Cutting benzo[c]phenanthrene into fragments: lower bounds in the Hubbard model

The molecule is C₁₈H₁₂, with the SMILES c1ccc2c(c1)ccc1ccc3ccccc3c12. Its 18 carbons, numbered in that order, have one π orbital each, and the 21 bonds are 1–2–3–4–5–6, 7–8–…–18, 1–6, 4–18, 5–7, 9–18 and 12–17. The Hamiltonian is H = −t Σ hᵢⱼ + U Σ nᵢ↑nᵢ↓, where hᵢⱼ = Σσ (c†ᵢσ cⱼσ + h.c.) hops along a bond. Here t = 1 and U = 6, so energies are in units of t.

We bound E₀, the lowest energy of this finite lattice model with 18 π electrons, using interacting pieces of at most six atoms.

Bounds are rounded outwards (lower ones down, upper ones up, after a tiny safety margin that can shift even round values). Gaps and percentages come from the printed numbers.

From above, the best determinant found, which breaks spin symmetry with |n↑ − n↓| up to 0.89, gives −6.740 and a matrix-product state of bond dimension 200 gives E₀ ≤ −8.596, with a hopping energy of −16.0. For a lower bound, put xᵢ = nᵢ − 1 and qᵢ = xᵢ²/2. Since Σxᵢ = 0, the on-site terms equal 6Σqᵢ. If H is cut into pieces, E₀ is at least the sum of their lowest eigenvalues, each taken over all electron numbers N and spins S (Anderson's bound).

Start with the bonds. Each term is shared equally among those of the 21 pieces that contain it. Like pieces share a row.

piece | how many | N, S | energy ≥
−h₁₂ + 3(q₁ + q₂) | 8 | 2, 0 | −1.0001
−h₃₄ + 3q₃ + 2q₄ | 8 | 2, 0 | −1.1085
−h₄₅ + 2(q₄ + q₅) | 5 | 2, 0 | −1.2361

So E₀ ≥ −8×1.0001 − 8×1.1085 − 5×1.2361 = −23.0493. The pieces' ground states disagree: ⟨q₄⟩ is 0.117 in {3, 4} but 0.138 in {4, 18} (the symmetry-averaged trial state has 0.081). Moving a little of a term to the piece where it contributes the higher energy raises the sum.

The next table tunes the shares, then adds a free-electron piece that spans the whole graph (its minimum is −Σ|one-electron levels|), and then lets overlapping pieces trade terms Sᵢ·Sⱼ, xᵢxⱼ and longer hops that cancel in the sum.

pieces | how many | atoms in each | equal | tuned | free piece | trades | gap/hopping energy | seconds
bonds | 21 | 2 | −23.05 | −22.94 | −19.01 | −19.01 | 65% | 1.9
stars (an atom and its neighbours) | 18 | 3–4 | −13.25 | −10.94 | −10.94 | −10.89 | 14% | 4.7
connected triples | 30 | 3 | −14.65 | −12.76 | −12.76 | −12.72 | 26% | 6.3
hexagons | 4 | 6 | −11.36 | −11.30 | −11.28 | −11.27 | 17% | 4.1
connected sets of four | 50 | 4 | −14.32 | −10.52 | −10.52 | −10.20 | 10% | 37
bonds with all their neighbours | 21 | 4–6 | −12.73 | −10.11 | −10.11 | −9.81 | 7.6% | 43

For the bonds with all their neighbours, the three steps remove 63%, 0% and 7% of the equal shares' gap. The stars end above the hexagons, although the latter have up to six atoms.

Here is a whole certificate on the bonds with all their neighbours, with the shares from the column “tuned” rounded. Three pieces are left with no terms. Copies are images under the twofold symmetry of H. A piece's slack is its mean in the symmetry-averaged trial state less its bound.

piece | copies | N, S | energy ≥ | slack
−0.35h₁₂ − 0.6h₂₃ − 0.2h₃₄ + 0.5q₁ + 3.65q₂ + 2.8q₃ − 0.1q₄ | 2 | 4, 0 | −0.571 | 0.065
−0.2h₁₂ − 0.1h₁₆ − 0.15h₂₃ + 1.05q₁ + 1.4q₂ + 0.25q₃ − 0.05q₆ | 2 | 4, 0 | −0.230 | 0.027
−0.45h₁₂ − 0.75h₁₆ − 0.3h₅₆ + 4.25q₁ + 0.65q₂ − 0.15q₅ + 3.75q₆ | 2 | 4, 0 | −0.776 | 0.093
−0.15(h₁₆ + h₅₇) − 0.1h₄₅ − 0.25h₅₆ + 0.2q₁ + 1.4q₅ + 1.6q₆ + 0.15q₇ | 2 | 5, 1/2 | −0.303 | 0.052
−0.25h₂₃ − 0.45h₃₄ − 0.2(h₄₅ + h₄,₁₈) + 0.3q₂ + 2.5q₃ + 2.55q₄ + 0.1(q₅ + q₁₈) | 2 | 5, 1/2 | −0.512 | 0.085
−0.05(h₃₄ + h₄₅ + h₅₆ + h₅₇) + 0.05(q₃ + q₆ + q₇) + 0.3(q₄ + q₅) | 2 | 5, 1/2 | −0.131 | 0.045
−0.3h₃₄ − 0.25(h₄₅ + h₉,₁₈) − 0.6h₄,₁₈ − 0.2h₁₇,₁₈ + 0.4q₃ + 3.3q₄ + 0.1(q₅ + q₉) + 0.05q₁₇ + 2.9q₁₈ | 2 | 6, 0 | −0.736 | 0.161
−0.4(h₄₅ + h₅₆) − 0.8h₅₇ − 0.5h₇₈ − 0.1q₄ + 4.25q₅ + 0.65q₆ + 5.1q₇ + 0.75q₈ | 2 | 5, 1/2 | −0.996 | 0.152
−0.5h₇₈ − 0.7h₈₉ − 0.3h₉,₁₀ − 0.25h₉,₁₈ + 0.7q₇ + 4.85q₈ + 2.9q₉ + 0.4q₁₀ | 2 | 5, 1/2 | −0.855 | 0.131

So E₀ ≥ −2×0.571 − 2×0.230 − 2×0.776 − 2×0.303 − 2×0.512 − 2×0.131 − 2×0.736 − 2×0.996 − 2×0.855 = −10.220. The slacks of all copies add up to 1.622, which is this certificate's gap up to rounding, and 20% of that lies in the piece on {3, 4, 5, 9, 17, 18} and its image. The best entry in the table of all the cuts gives −9.81 ≤ E₀ ≤ −8.596.